Where the heavier nuclei go in HeH₄⁵⁺ as a piece of the body-centred cubic lattice

Sites 1–5 are fixed at (0,0,2), (1,1,1), (2,2,0), (3,3,1) and (4,4,2), in units of 0.9/√3. Arrangement I has He on 1; II has He on 2; III has He on 3. The other sites hold protons. An electron in ℝ³ has H = −½Δ − Σ Zᵢ/rᵢ in atomic units, Zᵢ being the 5 charges and rᵢ its distances to them. How do I, II and III rank by the ground energy E, and by E + U with the nuclear repulsion U?

Bounds are rounded outwards (lower ones down, upper ones up). Differences and the percentage come from the printed bounds.

First, each one's point group, its repulsion, and the upper bound from an atomic orbital exp(−Zᵢrᵢ) on the best site:
I (Cs): U = 5/0.9 + 1/√2.16 + 3/1.8 + 3/√5.13 + 2/√8.64 is in [9.9075, 9.9076]. Site 1 feels the potential 1/0.9 + 1/1.8 + 1/2.26 + 1/2.94 ≈ 2.45, and gives E ≤ −4.36.
II (Cs): U = 6/0.9 + 2/√2.16 + 2/1.8 + 3/√5.13 + 1/√8.64 is in [10.8033, 10.8034]. Site 2 feels the potential 2/0.9 + 1/1.47 + 1/2.26 ≈ 3.34, and gives E ≤ −5.16.
III (C₂v): U = 6/0.9 + 1/√2.16 + 4/1.8 + 2/√5.13 + 1/√8.64 is in [10.7925, 10.7926]. Site 3 feels the potential 2/0.9 + 2/1.8 ≈ 3.33, and gives E ≤ −5.15.

By Lieb's monotonicity theorem, E can't fall if none of the 10 distances shrinks. No matching of equal nuclei does that for any two of I, II and III.

Write E = −k²/2. Relative to −½Δ + k²/2, each k/rᵢ has the eigenvalue 1/n on the nth shell of Sturmians (hydrogen orbitals with exponent k) about its site. Raising these to 1/(N+1) past shell N can only strengthen the attraction, and dropping them only weaken it, so finite matrices enclose E (Birman–Schwinger). The table has these enclosures, and how many of the 3 pairs they order.
N | I | II | III | by E | by E+U | time
2 | [−5.89, −3.51] | [−6.15, −4.02] | [−6.16, −4.06] | 0 | 0 | 50 ms
4 | [−4.95, −4.44] | [−5.47, −5.03] | [−5.51, −5.10] | 2 | 0 | 70 ms
6 | [−4.82, −4.66] | [−5.38, −5.25] | [−5.43, −5.32] | 2 | 2 | 0.1 s
8 | [−4.783, −4.718] | [−5.358, −5.305] | [−5.410, −5.364] | 3 | 3 | 0.4 s
11 | [−4.770, −4.743] | [−5.348, −5.325] | [−5.401, −5.381] | 3 | 3 | 3.0 s

With the best bounds above, the differences in E are II − III in [0.033, 0.076] and I − II in [0.555, 0.605]. So III < II < I. The widest enclosure is 4.4% of the least difference between III and I, 0.611. Despite a smaller U, III binds the electron better than II. The single orbitals wrongly put II below III. The differences in E + U are III − I in [0.226, 0.275] and II − III in [0.043, 0.087]. So I < III < II.